Raising a lower bound one operator at a time: 7 electrons in 6 orbitals of CoCO with its C–O bond stretched to 1.60 Å

CoCO, with its C–O bond stretched from 1.15 to 1.60 Å. It lies along z. Bond lengths in Å: Co–C 1.79. We keep 7 electrons in 6 localized ROHF/def2-SVP orbitals of the doublet, and freeze the other 34. Filled in the mean field: 1 = σ(Co–C), 2 = py(O), 3 = πx(C–O). Half filled: 4 = py(C). Empty: 5 = σ*(Co–C), 6 = πx*(C–O).

Let a_p and b_p remove an up and a down electron from orbital p, and E_pq = a_p†a_q + b_p†b_q. Then H = Σ h_pq E_pq + ½ Σ (pq|rs) (E_pq E_rs − δ_qr E_ps) is defined by these rounded integrals, with h_pq = h_qp and (pq|rs) = (qp|rs) = (rs|pq). Any others are set to zero. That can drop small repulsion integrals, apart from their mean field, which we add to h. With that and the rounding, this H is only a model of the active space. Energies are in millihartree.
h11 = −2820, h22 = −3076, h33 = −3004, h44 = −2501, h55 = −1456, h66 = −2671, h15 = 323, h24 = 111, h36 = 181
(11|11) = 585, (11|22) = 265, (11|33) = 287, (11|44) = 486, (11|55) = 318, (11|66) = 486, (22|22) = 692, (22|33) = 584, (22|44) = 337, (22|55) = 170, (22|66) = 385, (33|33) = 601, (33|44) = 336, (33|55) = 179, (33|66) = 413, (44|44) = 490, (44|55) = 273, (44|66) = 461, (55|55) = 315, (55|66) = 265, (66|66) = 533
(12|12) = 6, (13|13) = 13, (14|14) = 83, (15|15) = 50, (16|16) = 74, (23|23) = 29, (24|24) = 60, (26|26) = 9, (34|34) = 7, (35|35) = 2, (36|36) = 116, (45|45) = 12, (46|46) = 22, (56|56) = 10
(11|15) = −109, (11|24) = 68, (11|36) = 98, (22|15) = −32, (22|24) = −119, (22|36) = −141, (33|15) = −37, (33|24) = −82, (33|36) = −133, (44|15) = −87, (44|24) = 51, (44|36) = 59, (55|15) = −11, (55|24) = 29, (55|36) = 41, (66|15) = −93, (66|24) = 25, (66|36) = 49
(12|14) = 22, (12|45) = −5, (13|16) = 31, (13|35) = −2, (13|56) = −9, (14|25) = −4, (14|45) = −19, (15|24) = −17, (15|36) = −26, (16|35) = −6, (16|56) = −23, (23|26) = −12, (23|34) = −7, (23|46) = 9, (24|36) = 69, (25|45) = 2, (26|34) = 7, (26|46) = 3, (34|46) = 7, (35|56) = 3

E₀ is the lowest energy of this finite-basis H for 7 electrons with total spin 1/2. ⟨H⟩ is linear in the moments γ_pq = ⟨E_pq⟩ and Γ(pq|rs) = ⟨E_pq E_rs⟩ − δ_qr γ_ps, the spin-free one- and two-electron reduced density matrices (RDMs). As H is real, we can take the state to be real, with γ_pq = γ_qp and Γ(pq|rs) = Γ(rs|pq) = Γ(qp|sr). Minimizing ⟨H⟩ over all values of the moments that meet a chosen set of necessary conditions is a semidefinite program, and gives a lower bound (the variational 2-RDM method, or bootstrap).

Our operators are the excitations E_pq, the triplet excitations M_pq = √6 b_p†a_q, the singlet pairs S_pq = b_q a_p + b_p a_q, the triplet pairs T_pq = √6 a_q a_p, the hole pairs S† and T†, and c_p = √2 a_p and c†. The square roots only clear fractions. Averaging a state over all directions of its spin leaves γ and Γ unchanged, so we always do so, for trial states too. Then γ and Γ determine the averages of our operators' products. Normal ordering gives
⟨E_pq†E_rs⟩ = δ_pr γ_qs + Γ(qp|rs)
⟨M_pq†M_rs⟩ = 3δ_pr γ_qs − Γ(qp|rs) − 2Γ(qs|rp)
⟨S_pq†S_rs⟩ = Γ(pr|qs) + Γ(ps|qr)
For holes, add 2δ_pq w_rs + 2δ_rs w_pq − δ_ps w_rq − δ_rq w_ps to each Γ(pq|rs), where w = δ − γ.

The N-representability conditions that we impose are:
- Sum rules, two for the number of electrons and one for the total spin: Σ γ_pp = 7, Σ_r Γ(pq|rr) = 6γ_pq and Σ Γ(pq|qp) = −12.
- Box bounds: 0 ≤ γ_pp ≤ 2, 0 ≤ Γ(pp|qq) ≤ 4, and any other γ is within ±1 and Γ within ±2.
- ⟨A†A⟩ ≥ 0 for each single operator A above.
- The square O†O has ⟨O†O⟩ ≥ 0 for every real combination O of the operators in a chosen basis, so that their moment matrix ⟨A†B⟩ is positive semidefinite. It has a block for each type of operator, and the constant 1 counts as type E. Complete blocks give the P (S, T), Q (S†, T†) and G (E, M) conditions.

This H is small enough to diagonalize, so we do that first. To make a trial state, we take the main kets of the exact lowest state, and optimize and round their amplitudes. This trial state, which we don't normalize, gives an upper bound. In its kets, pq creates the singlet pair a_p†b_q† + a_q†b_p†, pp creates a_p†b_p†, and a lone p creates a_p†.
ψ = 100|11 22 33 4⟩ − 19|11 22 66 4⟩ + 15|11 22 36 4⟩ + 9|11 36 44 2⟩ + 8|11 22 46 3⟩ − 6|11 33 44 2⟩ − 6|22 33 66 4⟩ − 5|11 44 66 2⟩ + 5|15 22 36 4⟩ − 4|22 33 45 1⟩ − 4|22 33 55 4⟩ − 2|11 23 44 6⟩ − 2|15 22 66 4⟩ + 2|16 22 35 4⟩ + |14 22 36 5⟩ − |15 33 44 2⟩ + |15 36 44 2⟩
Its energy is U ≈ −11854.780, and its correlation energy, counted from its first ket, is 48. The orbitals hold 1.98, 1.98, 1.87, 1.02, 0.01 and 0.13 electrons, each rounded separately. By the gap we mean U minus the lower bound, and by a gain or loss a rise or fall of the lower bound. We also solve with complete blocks beforehand, and use that bound and E₀ to judge our progress and decide when to stop.

We start from the 87 operators that come nearest to annihilating ψ, and add 8 by a quick search that, after each solve, takes the candidate with the highest estimated gain per operator. That gives this basis:
Block E: all but the constant, E11, E22, E31, E41, E43, E51, E52, E53, E54, E56, E61, E62 and E64
Block M: all but M31, M32, M41, M42, M43, M44, M51, M52, M53, M54, M56, M61, M62, M63 and M64
Block S: all but S12, S13, S22, S23, S24, S33 and S34
Block S†: all but S34†, S35†, S45†, S46†, S55†, S56† and S66†
Block T: T15, T25, T35, T36, T45, T46, T56
Block T†: all but T35†, T45†, T46† and T56†
Block c: c5, c6
Block c†: c1†, c2†, c3†
The bound is then −12155.

At each step we look for single operators or small groups that would rule out the current minimizer, and shortlist them, mainly by cheap estimates that use ψ. We try each candidate by solving again, and keep the one that raises the bound most per operator. Those that we show or work through are picked afterwards: the winner, and a sample that favours large gains and violations. Choices are made before rounding, and ties or very near ties are broken arbitrarily. Gains, losses and computed bounds follow from the rounded gaps, so a very small gain or loss shows as zero. Moments, matrix entries, weights and other diagnostics are each rounded from unrounded values, so they can disagree in the last digits, or show as zero when small. Numbers are computed in floating point unless they are called proved. Proved bounds are rounded outwards, and the windows between them come from the printed numbers, as do percentages. By the minimizer we mean the optimal moments, taken near their analytic centre if they aren't unique.

The dual solution is a certificate: it writes ⟨H⟩ as the bound plus nonnegative terms, such as weighted squares. A term's slack is its value in ψ, so the slacks add up to the gap and show where the bound, or ψ, falls short. In a tight certificate, an operator's square can therefore have a large weight only if the operator nearly annihilates ψ. A certificate's split into squares isn't unique, so squares that we quote in different places can come from different splits. In tables, O combines the new operators, and perhaps some already in the basis, so that its square has a negative average at the minimizer.

Step 1. The gap is 300. We try 26 candidates, and show 8.
The off-diagonal moments that lower the minimizer's energy most, relative to ψ, are Γ(11|24) = −1.12 (0.05 in ψ; coefficient 136 in ⟨H⟩, counting every term with this moment), Γ(11|36) = −0.29 (0.28 in ψ; coefficient 196 in ⟨H⟩), γ24 = −0.43 (0.02 in ψ; coefficient 222 in ⟨H⟩) and Γ(15|66) = 0.45 (0.03 in ψ; coefficient −186 in ⟨H⟩).
add | O | ⟨O†O⟩ | in ψ | gain
E11 | E11 + 0.9 E24 − 0.8 E33 + 0.6 E42 | −2.0 | 0.67 | 62
E43 | E26 + 0.9 E43 | −2.9 | 0.88 | 47
E62 | E62 + 0.8 E26 + 0.8 E34 | −5.2 | 2.0 | 52
M62 | M26 − 0.8 M62 | −7.8 | 3.6 | 40
M63 | M24 − 0.8 M63 | −4.1 | 3.5 | 44
S24 | S55 + 0.9 S24 | −6.5 | 0.82 | 21
S34 | S46 + 0.9 S34 | −3.0 | 0.73 | 25
S66† | S22† + 0.8 S66† | −5.2 | 2.3 | 104
We keep S66†, which puts a singlet pair into πx*(C–O). To see why S33† and S66† go together, note that S33†|11 22 66 4⟩ = S66†|11 22 33 4⟩. These kets have amplitudes −19 and 100 in ψ, so they cancel in S33† + 0.19 S66†. Its square averages to 0.016 in ψ, against 0.14 for S33† alone. The new certificate has S66† in the square of S11† + 0.96 S33† − 0.55 S15† + 0.42 S66† + …, with weight 42, and its cross terms with S66† supply 70 of the coefficient 74 of Γ(16|16) in ⟨H⟩.

Step 2. The gap is 195.6. We try 26 candidates, and show 12.
Terms with most slack, taking at most one from each block: 14(2 + Γ(26|34)) has 29; the square of E24 − 0.94 E15 + 0.85 E36 + 0.7 E63 + … with weight 39 has 25; 14(2 + Γ(34|46)) has 25.
(a) The minimizer has Γ(26|34) = −2 (0.05 in ψ; coefficient 14 in ⟨H⟩), γ22 = 1.63, γ44 = 0.77, Γ(26|62) = −0.47 and Γ(34|43) = −0.69. For O = E34 + 0.8 E62,
⟨O†O⟩ = [γ44 + Γ(34|43)] + 0.64[γ22 + Γ(26|62)] + 1.6Γ(26|34) = 0.08 + 0.74 − 3.20 = −2.38, against 1.4 in ψ.
Adding E62 would constrain Γ(26|34), whose box-bound term has slack 29. It gains 22.5.
(b) The minimizer has γ33 = 1.73 and γ66 = 0.79. For O = E26 + 0.8 E43,
⟨O†O⟩ = [γ66 + Γ(26|62)] + 0.64[γ33 + Γ(34|43)] + 1.6Γ(26|34) = 0.32 + 0.67 − 3.20 = −2.21, against 0.70 in ψ.
Adding E43 would constrain Γ(26|34) and Γ(34|46), whose box-bound terms have slack 29 + 25 = 54. It gains 44.4.
(c) The minimizer has Γ(26|34) = −2 (0.05 in ψ; coefficient 14 in ⟨H⟩). For A = S23† and B = S46†,
⟨A†A⟩ = 2 − γ22 − γ33 + Γ(22|33) + Γ(23|32) = 0.08
⟨A†B⟩ = Γ(24|36) + Γ(26|34) = −2.54, ⟨B†B⟩ = 2 − γ44 − γ66 + Γ(44|66) + Γ(46|64) = 0.54
So O = A + 0.9B has ⟨O†O⟩ = −4.1, against 0.54 in ψ.
Adding S46† would constrain Γ(26|34), whose box-bound term has slack 29. It gains 35.3.
Gains from other candidates: E41 → 12.9; M42 → 37.9; M42, M44 and M51 → 87.8; M52 → 11.7; M54 → 8.5; M63 → 43.6; S12 → 17.1; S23 → 25.9; S45† → 21.2.
We keep E43, which moves an electron from πx(C–O) to py(C). The new certificate has E43 in the square of E26 + E46 + 0.71 E43 + 0.32 E23 + …, with weight 10, and its cross terms with E43 supply all of the coefficient 14 of Γ(26|34) in ⟨H⟩.

Step 3. The gap is 151.2. We try 24 candidates, and show 13.
(a) The minimizer has Γ(11|24) = −0.67 (0.05 in ψ; coefficient 136 in ⟨H⟩), Γ(11|11) = 1.55 (1.97 in ψ), γ11 = 1.74, γ33 = 1.71, γ44 = 0.78, Γ(11|33) = 3.26, Γ(24|33) = −0.09, Γ(24|42) = −0.41 and Γ(33|33) = 1.50. For O = E11 + 0.9 E24 − 0.9 E33,
⟨O†O⟩ = [γ11 + Γ(11|11)] + 0.81[γ44 + Γ(24|42)] + 0.81[γ33 + Γ(33|33)] + 1.8Γ(11|24) − 1.8Γ(11|33) − 1.62Γ(24|33) = 3.29 + 0.30 + 2.60 − 1.21 − 5.87 + 0.15 = −0.74, against 0.22 in ψ.
Adding E11 gains 35.8.
(b) The minimizer has Γ(16|35) = 2 (0.00 in ψ; coefficient −12 in ⟨H⟩). For A = S13† and B = S56†,
⟨A†A⟩ = 2 − γ11 − γ33 + Γ(11|33) + Γ(13|31) = 0.19
⟨A†B⟩ = Γ(15|36) + Γ(16|35) = 2.43, ⟨B†B⟩ = 2 − γ55 − γ66 + Γ(55|66) + Γ(56|65) = 1.42
So O = A − 0.8B has ⟨O†O⟩ = −2.8, against 1.0 in ψ.
Adding S56† gains 33.4.
(c) The minimizer has Γ(16|35) = 2 (0.00 in ψ; coefficient −12 in ⟨H⟩), γ55 = 0.32, Γ(16|61) = −0.61 and Γ(35|53) = −0.23. For O = E35 − 0.8 E61,
⟨O†O⟩ = [γ55 + Γ(35|53)] + 0.64[γ11 + Γ(16|61)] − 1.6Γ(16|35) = 0.09 + 0.72 − 3.20 = −2.39, against 1.2 in ψ.
Adding E61 gains 19.4.
Gains from other candidates: E41 → 13.7; E52 → 19.3; E53 → 23.9; M51 → 28.9; M52 → 11.1; M54 → 8.7; S13 → 25.3; S24 → 8.1; S34† → 28.6; T45† → 14.5.
We keep E11, which counts the electrons in σ(Co–C). Note that E33|11 22 33 4⟩ = E11|11 22 33 4⟩. So this ket of ψ is annihilated by E33 − E11. Its square averages to 0.21 in ψ, against 3.7 for E33 alone. The new certificate has E11 in the square of E36 − 0.76 E33 + 0.51 E24 + 0.5 E11 + 0.25 E63 + …, with weight 88, and its cross terms with E11 supply 110 of the coefficient 196 of Γ(11|36) in ⟨H⟩.

Step 4. The gap is 115.4. We try 24 candidates, and show 12.
(a) The minimizer has Γ(16|35) = 2 (0.00 in ψ; coefficient −12 in ⟨H⟩), Γ(11|33) = 3.47, Γ(13|31) = −1.73, Γ(15|36) = 0.27, Γ(55|66) = 0.18 and Γ(56|65) = −0.02. For O = S56 − 0.7 S13,
⟨O†O⟩ = [Γ(55|66) + Γ(56|65)] + 0.49[Γ(11|33) + Γ(13|31)] − 1.4[Γ(15|36) + Γ(16|35)] = 0.16 + 0.85 − 3.18 = −2.17, against 0.77 in ψ.
Adding S13 would constrain Γ(16|35), whose box-bound term has slack 24. It gains 23.3.
(b) The minimizer has Γ(14|25) = 2 (−0.01 in ψ; coefficient −8 in ⟨H⟩), γ11 = 1.93, γ44 = 0.75, Γ(11|55) = 0.09, Γ(15|24) = 0.10, Γ(15|51) = −0.05, Γ(22|44) = 1.33 and Γ(24|42) = −0.56. For O = M24 + 0.5 M51,
⟨O†O⟩ = [3γ44 − 2Γ(22|44) − Γ(24|42)] + 0.25[3γ11 − 2Γ(11|55) − Γ(15|51)] − [2Γ(14|25) + Γ(15|24)] = 0.15 + 1.42 − 4.10 = −2.53, against 1.6 in ψ.
Adding M51 would constrain Γ(16|35) and Γ(14|25), whose box-bound terms have slack 24 + 16 = 40. It gains 38.0.
(c) The minimizer has Γ(25|45) = −2 (0.00 in ψ; coefficient 4 in ⟨H⟩), γ55 = 0.12, Γ(22|55) = 0.07, Γ(25|52) = −0.05, Γ(44|55) = 0.12 and Γ(45|54) = 0.11. For O = M25 − 0.9 M54,
⟨O†O⟩ = [3γ55 − 2Γ(22|55) − Γ(25|52)] + 0.81[3γ44 − 2Γ(44|55) − Γ(45|54)] + 5.4Γ(25|45) = 0.27 + 1.54 − 10.80 = −8.99, against 2.5 in ψ.
Adding M54 would constrain Γ(25|45), whose box-bound term has slack 8. It gains 7.7.
Gains from other candidates: E52 → 20.6; E61 → 20.9; M42 → 15.6; M53 → 20.5; S12 → 16.6; S34† → 5.1; S55† → 20.4; S56† → 29.5; T56† → 11.5.
We keep M51, which moves an electron from σ(Co–C) to σ*(Co–C) and flips its spin.

If a square averages to −v at the minimizer, forcing it up to zero should raise the bound by about kv²/2, where k is its stiffness. A new operator often gains more than that, since it allows other squares too. One extra solve gives the stiffness of every square: 1/k = gᵀ(∇²Φ)⁻¹g, where g is the gradient of that average with respect to the independent moments, and Φ = −μ Σ log det is the interior-point solver's barrier, summed over the blocks and scalar inequalities, at the central path's point with μ = gap/200. These estimates can be a poor guide, so we leave them out at steps where box bounds account for much of the gap.

Step 5. The gap is 77.4. We try 24 candidates, and show 10.
Slack in each block or other part of the certificate, leaving out any that rounds to zero: box bounds 12, single operators 1, E 27, M 10, S 11, S† 13, T† 3.
Off the diagonal, the energy is lowered most by Γ(11|24) = −0.40 (0.05 in ψ; coefficient 136 in ⟨H⟩), γ24 = −0.19 (0.02 in ψ; coefficient 222 in ⟨H⟩), γ15 = −0.01 (0.06 in ψ; coefficient 646 in ⟨H⟩) and Γ(36|63) = −0.21 (0.03 in ψ; coefficient 116 in ⟨H⟩).
The minimizer has Γ(25|45) = −2 (0.00 in ψ; coefficient 4 in ⟨H⟩), γ22 = 1.88, γ44 = 0.79, γ55 = 0.12, Γ(22|44) = 1.39, Γ(24|42) = −0.61 and Γ(55|55) = 0.04. For O = S24† + 0.7 S55†,
⟨O†O⟩ = [2 − γ22 − γ44 + Γ(22|44) + Γ(24|42)] + 0.49[4 − 4γ55 + 2Γ(55|55)] + 2.8Γ(25|45) = 0.11 + 1.76 − 5.60 = −3.73, against 1.9 in ψ.
Adding S55† would give the enlarged matrix the lowest eigenvalue −4.1, whose eigenvector's square has stiffness 4.8, which suggests a gain of 40. It gains 16.6.
Other candidates:
add | lowest eigenvector of the enlarged matrix | eigenvalue −v | eigenvector's square in ψ | k | kv²/2 | gain
E22 | 0.6 E22 − 0.5 E36 − 0.4 E11 − 0.3 E66 + … | −0.14 | 0.048 | 300 | 2.9 | 13.9
E54 | 0.8 E25 + 0.6 E54 − 0.2 E14 + … | −1.6 | 0.40 | 40 | 51 | 13.3
M44 | 0.6 M36 − 0.5 M15 − 0.4 M44 + 0.3 M24 + … | −0.54 | 0.52 | 20 | 2.9 | 10.1
M54 | 0.8 M25 − 0.7 M54 − 0.05 M14 + … | −5.0 | 1.3 | 4.7 | 59 | 7.5
M61 | 0.9 M35 − 0.3 M16 + 0.2 M61 + 0.1 M65 + … | −0.23 | 0.20 | 60 | 1.6 | 2.0
M63 | 0.7 M15 − 0.5 M24 + 0.3 M63 − 0.3 M36 + … | −0.47 | 0.58 | 42 | 4.6 | 5.3
S24 | 0.7 S55 + 0.7 S24 + 0.07 S44 + 0.06 S11 + … | −3.6 | 0.46 | 11 | 71 | 9.6
S46† | 0.8 S23† + 0.5 S46† − 0.3 S26† | −0.36 | 0.14 | 64 | 4.1 | 8.5
S56† | 0.9 S13† − 0.4 S56† + 0.3 S16† | −0.31 | 0.23 | 130 | 6.2 | 10.2
We keep S55†, which puts a singlet pair into σ*(Co–C). The new certificate has S55† in the square of S11† − 0.52 S15† + 0.22 S44† + 0.13 S24† + 0.09 S55† + …, with weight 89, and its cross terms with S55† supply all of the coefficient 4 of Γ(25|45) in ⟨H⟩.

Step 6. The gap is 60.8. We try 27 candidates, and show 7.
Terms with most slack: the square of E36 − 0.69 E33 + 0.67 E24 − 0.52 E15 + … with weight 95 has 17; the square of S11† − 0.5 S15† + 0.34 S33† + 0.31 S66† + … with weight 67 has 9.
The minimizer has Γ(16|35) = 0.50 (0.00 in ψ; coefficient −12 in ⟨H⟩) and Γ(26|34) = −0.28 (0.05 in ψ; coefficient 14 in ⟨H⟩). For A = M15, B = M24 and C = M63,
⟨A†A⟩ = 3γ55 − 2Γ(11|55) − Γ(15|51) = 0.19
⟨A†B⟩ = −2Γ(12|45) − Γ(15|42) = −0.08, ⟨B†B⟩ = 3γ44 − 2Γ(22|44) − Γ(24|42) = 0.21
⟨A†C⟩ = −Γ(15|36) − 2Γ(16|35) = −1.24, ⟨B†C⟩ = −Γ(24|36) − 2Γ(26|34) = 0.92, ⟨C†C⟩ = 3γ33 − 2Γ(33|66) − Γ(36|63) = 4.22
So O = A − 0.6B + 0.4C has ⟨O†O⟩ = −0.40, against 0.80 in ψ.
Adding M63 would give eigenvalue −0.46 and stiffness 36, so we expect 3.8. It gains 4.2.
Other candidates:
add | eigenvector | −v | in ψ | k | kv²/2 | gain
1 | 0.5 E36 + 0.3 E66 + 0.2 E44 − 0.6 + … | −0.022 | 0.027 | 11000 | 2.7 | 13.2
E22 | 0.6 E22 − 0.5 E36 − 0.4 E11 − 0.3 E66 + … | −0.13 | 0.053 | 380 | 3.2 | 13.2
E53 | 0.9 E16 − 0.3 E53 − 0.1 E65 − 0.1 E13 + … | −0.080 | 0.14 | 150 | 0.5 | 0.7
E54 | 0.8 E14 + 0.5 E25 − 0.4 E54 + 0.2 E12 + … | −0.17 | 0.14 | 52 | 0.8 | 4.9
M42, M44, M63 | 0.6 M15 − 0.6 M36 + 0.3 M44 − 0.3 M24 + … | −0.93 | 0.48 | 42 | 18 | 17.3
S13 | 0.9 S56 − 0.3 S13 − 0.3 S16 + … | −0.19 | 0.16 | 120 | 2.2 | 3.0
We keep the constant.

Step 7. The gap is 47.6. We try 24 candidates, and show 9.
Off the diagonal, the energy is lowered most by γ36 = 0.05 (0.14 in ψ; coefficient 362 in ⟨H⟩), Γ(36|63) = −0.26 (0.03 in ψ; coefficient 116 in ⟨H⟩) and Γ(11|36) = 0.12 (0.28 in ψ; coefficient 196 in ⟨H⟩).
The minimizer has Γ(33|66) = 0.61 (0.07 in ψ) and Γ(26|34) = −0.34 (0.05 in ψ; coefficient 14 in ⟨H⟩). For A = M36, B = M42 and C = M51,
⟨A†A⟩ = 3γ66 − 2Γ(33|66) − Γ(36|63) = 0.35
⟨A†B⟩ = −Γ(24|36) − 2Γ(26|34) = 1.01, ⟨B†B⟩ = 3γ22 − 2Γ(22|44) − Γ(24|42) = 3.51
⟨A†C⟩ = −Γ(15|36) − 2Γ(16|35) = −1.31, ⟨B†C⟩ = −2Γ(12|45) − Γ(15|42) = −0.05, ⟨C†C⟩ = 3γ11 − 2Γ(11|55) − Γ(15|51) = 5.70
So O = A − 0.3B + 0.2C has ⟨O†O⟩ = −0.23, against 0.65 in ψ.
Adding M42 would give eigenvalue −0.29 and stiffness 42, so we expect 1.8. It gains 2.6.
Other candidates:
add | eigenvector | −v | in ψ | k | kv²/2 | gain
M43 | M26 − 0.3 M43 + 0.1 M46 − 0.06 M34 + … | −0.25 | 0.082 | 52 | 1.6 | 2.1
M44 | 0.7 M15 − 0.5 M36 + 0.3 M44 + 0.3 M55 + … | −0.19 | 0.24 | 58 | 1.0 | 5.6
M63 | 0.7 M15 − 0.5 M24 − 0.4 M36 + 0.3 M63 + … | −0.49 | 0.47 | 52 | 6.2 | 6.1
S13 | 0.9 S56 − 0.3 S13 − 0.3 S16 + 0.07 S35 | −0.23 | 0.17 | 160 | 4.2 | 3.7
S45† | 0.7 S14† + 0.7 S12† − 0.3 S45† + 0.08 S25† | −0.12 | 0.071 | 160 | 1.2 | 5.3
S46† | 0.9 S23† + 0.5 S46† − 0.09 S26† | −0.37 | 0.14 | 70 | 4.8 | 5.5
S56† | 0.9 S13† − 0.4 S56† + 0.2 S16† | −0.30 | 0.21 | 140 | 6.3 | 6.3
T45† | 0.9 T14† − 0.4 T25† − 0.1 T12† − 0.1 T45† | −0.046 | 0.027 | 320 | 0.3 | 0.6
We keep S56†, which puts a singlet pair into σ*(Co–C) and πx*(C–O). The new certificate has S56† in the square of S16† + 0.52 S13† − 0.13 S56†, with weight 76, and its cross terms with S56† supply −10 of the coefficient −12 of Γ(16|35) in ⟨H⟩.

Step 8. The gap is 41.3. We try 27 candidates, and show 13.
(a) The minimizer has Γ(26|34) = −0.29 (0.05 in ψ; coefficient 14 in ⟨H⟩) and Γ(24|36) = −0.33 (−0.17 in ψ; coefficient 138 in ⟨H⟩). For A = S23† and B = S46†,
⟨A†A⟩ = 2 − γ22 − γ33 + Γ(22|33) + Γ(23|32) = 0.01
⟨A†B⟩ = Γ(24|36) + Γ(26|34) = −0.62, ⟨B†B⟩ = 2 − γ44 − γ66 + Γ(44|66) + Γ(46|64) = 0.82
So O = A + 0.5B has ⟨O†O⟩ = −0.41, against 0.13 in ψ.
Adding S46† would give eigenvalue −0.32 and stiffness 70, so we expect 3.6. It gains 4.9.
(b) The minimizer has Γ(22|66) = 0.55 (0.24 in ψ), Γ(26|34) = −0.29 (0.05 in ψ; coefficient 14 in ⟨H⟩), Γ(24|36) = −0.33 (−0.17 in ψ; coefficient 138 in ⟨H⟩), γ33 = 1.86, γ66 = 0.310, Γ(26|62) = −0.21, Γ(33|44) = 1.63 and Γ(34|43) = −0.86. For O = M26 − 0.3 M43,
⟨O†O⟩ = [3γ66 − 2Γ(22|66) − Γ(26|62)] + 0.09[3γ33 − 2Γ(33|44) − Γ(34|43)] + 0.6[2Γ(24|36) + Γ(26|34)] = 0.04 + 0.29 − 0.57 = −0.24, against 0.11 in ψ.
Adding M43 would give eigenvalue −0.24 and stiffness 51, so we expect 1.5. It gains 1.7.
(c) The minimizer has Γ(14|25) = 0.29 (−0.01 in ψ; coefficient −8 in ⟨H⟩) and Γ(11|22) = 3.77 (3.91 in ψ). For A = S12† and B = S45†,
⟨A†A⟩ = 2 − γ11 − γ22 + Γ(11|22) + Γ(12|21) = 0.02
⟨A†B⟩ = Γ(14|25) + Γ(15|24) = 0.40, ⟨B†B⟩ = 2 − γ44 − γ55 + Γ(44|55) + Γ(45|54) = 1.21
So O = A − 0.3B has ⟨O†O⟩ = −0.11, against 0.084 in ψ.
Adding S45† would give eigenvalue −0.18 and stiffness 110, so we expect 1.8. It gains 5.6.
Gains from other candidates: E54 → 4.5; E56 → 1.1; E62 → 0.4; E64 → 0.5; M42 and M63 → 3.2; M63 → 2.5; S23 → 0.6; S34 → 0.1; S35† → 0.4; T35† → 1.0.
We keep S45†, which puts a singlet pair into py(C) and σ*(Co–C).

Step 9. The gap is 35.7. We try 29 candidates, and show 8.
(a) The minimizer has Γ(34|46) = −0.40 (−0.19 in ψ; coefficient 14 in ⟨H⟩), Γ(46|64) = −0.24 (−0.09 in ψ; coefficient 22 in ⟨H⟩), Γ(33|44) = 1.41 (1.90 in ψ), Γ(34|43) = −0.76, Γ(36|44) = 0.05 and Γ(44|66) = 0.25. For O = S46 + 0.4 S34,
⟨O†O⟩ = [Γ(44|66) + Γ(46|64)] + 0.16[Γ(33|44) + Γ(34|43)] + 0.8[Γ(34|46) + Γ(36|44)] = 0.010 + 0.104 − 0.280 = −0.166, against 0.16 in ψ.
Adding S34 would give eigenvalue −0.15 and stiffness 60, so we expect 0.7. It gains 0.6.
(b) The minimizer has γ44 = 0.78 (1.02 in ψ). For O = E34 + 0.5 E64,
⟨O†O⟩ = [γ44 + Γ(34|43)] + 0.25[γ44 + Γ(46|64)] + Γ(34|46) = 0.02 + 0.14 − 0.40 = −0.24, against 0.15 in ψ.
Adding E64 would give eigenvalue −0.22 and stiffness 45, so we expect 1.1. It gains 1.2.
(c) The minimizer has Γ(26|34) = −0.25 (0.05 in ψ; coefficient 14 in ⟨H⟩) and Γ(24|36) = −0.35 (−0.17 in ψ; coefficient 138 in ⟨H⟩). For A = S23† and B = S46†,
⟨A†A⟩ = 2 − γ22 − γ33 + Γ(22|33) + Γ(23|32) = 0.01
⟨A†B⟩ = Γ(24|36) + Γ(26|34) = −0.59, ⟨B†B⟩ = 2 − γ44 − γ66 + Γ(44|66) + Γ(46|64) = 0.81
So O = A + 0.5B has ⟨O†O⟩ = −0.38, against 0.13 in ψ.
Adding S46† would give eigenvalue −0.31 and stiffness 65, so we expect 3.1. It gains 4.0.
Gains from other candidates: M44 → 2.0; S23 → 0.5; S34† → 1.3; T12 and T14 → 0.0; T56† → 0.4.
We keep S46†, which puts a singlet pair into py(C) and πx*(C–O). Note that S23†|11 36 44 2⟩ = −S46†|11 22 33 4⟩ and S23†|11 23 44 6⟩ = 2 S46†|11 22 33 4⟩. In ψ, |11 36 44 2⟩, |11 23 44 6⟩ and |11 22 33 4⟩ have amplitudes 9, −2 and 100, so they cancel in S23† + 0.13 S46†. Its square averages to 0.0023 in ψ, against 0.018 for S23† alone. The new certificate has S46† in the square of S23† − 0.33 S26† + 0.06 S46†, with weight 117, and its cross terms with S46† supply all of the coefficient 14 of Γ(26|34) in ⟨H⟩.

Steps 10 to 17, showing only what we keep:
step | gap | add | O | ⟨O†O⟩ | in ψ | gain
10 | 31.7 | T46† | T23† + 0.2 T46† | −0.075 | 0.051 | 5.4
11 | 26.28 | E51 | E15 − 0.4 E36 − 0.2 E63 − 0.2 E66 + 0.14 E51 − 0.1 E42 | −0.010 | 0.033 | 3.34
12 | 22.94 | S34† | S34† + 0.4 S46† | −0.26 | 0.061 | 3.47
13 | 19.47 | M44 | M15 + 0.2 M44 + 0.2 M66 | −0.047 | 0.087 | 1.42
14 | 18.05 | E31 | E65 − 0.7 E31 | −0.046 | 0.034 | 1.06
15 | 16.99 | E56 | E13 + 0.6 E16 − 0.3 E31 − 0.3 E56 | −0.020 | 0.014 | 0.77
16 | 16.22 | T45† | T14† − 0.8 T25† − 0.2 T45† | −0.071 | 0.082 | 0.53
17 | 15.69 | E54 | E14 − 0.1 E54 | −0.0076 | 0.013 | 0.51

With 17 operators added, the bound is −11869.96 and the gap is 15.18. We stop here to keep the program small.

To judge what completing one block would gain, we can add up kv²/2 over the negative eigenvectors that it would have at the last minimizer:
block | lowest eigenvalue | Σ kv²/2 | gain
E | −0.031 | 0.44 | 0.80
M | −0.045 | 0.53 | 0.99
S | −0.038 | 0.54 | 0.82
S† | −0.014 | 0.09 | 0.18
T | 0.0020 | 0 | 0.00
T† | −0.042 | 0.45 | 0.59
Completing every block, which gives all of P, Q and G, would leave a gap of 12.55. Adding the T1 and T2 conditions as well, ⟨O†O + OO†⟩ ≥ 0 for every cubic O, would leave 3.34.

To see which of the first 16 choices still matter, we take each out of the final basis in turn:
operators | gain when added | loss if removed now
S66† | 104 | 85.9
E43 | 44.4 | 0.57
E11 | 35.8 | 7.79
M51 | 38.0 | 1.63
S55† | 16.6 | 5.45
1 | 13.2 | 3.94
S56† | 6.3 | 2.43
S45† | 5.6 | 0.96
S46† | 4.0 | 11.97
T46† | 5.4 | 6.27
E51 | 3.34 | 2.97
S34† | 3.47 | 2.66
M44 | 1.42 | 1.24
E31 | 1.06 | 1.06
E56 | 0.77 | 0.84
T45† | 0.53 | 0.61

The sum-of-squares certificate for the conditions that we chose, rounded to rational numbers and verified in exact arithmetic, proves E₀ ≥ −11869.97. These are some of its main squares:
weight | operator | slack
165 | S23† − 0.31 S26† − 0.16 S34† + 0.1 S46† | 0.1
142 | T23† − 0.26 T26† + 0.18 T34† + 0.07 T46† | 0.1
131 | E55 + 0.88 E11 + 0.56 E36 − 2.64 + … | 1.2
112 | S11† − 0.28 S15† + 0.18 S44† + 0.17 S36† + … | 1.9
86 | S33† − 0.56 S36† + 0.15 S66† − 0.03 S24† + … | 0.2
66 | E15 − 0.93 E44 − 0.89 E36 + 2.49 + … | 2.0
Since S23† puts an electron into the nearly full py(O), it nearly annihilates ψ, and its square averages to only 0.018 there.

With the trial state, we have proved −11869.97 ≤ E₀ ≤ −11854.77, a window of 15.20, or 32% of ψ's correlation energy. Our earlier diagonalization gave E₀ ≈ −11856.42, so the lower bound is off by 13.55 and the upper by 1.65.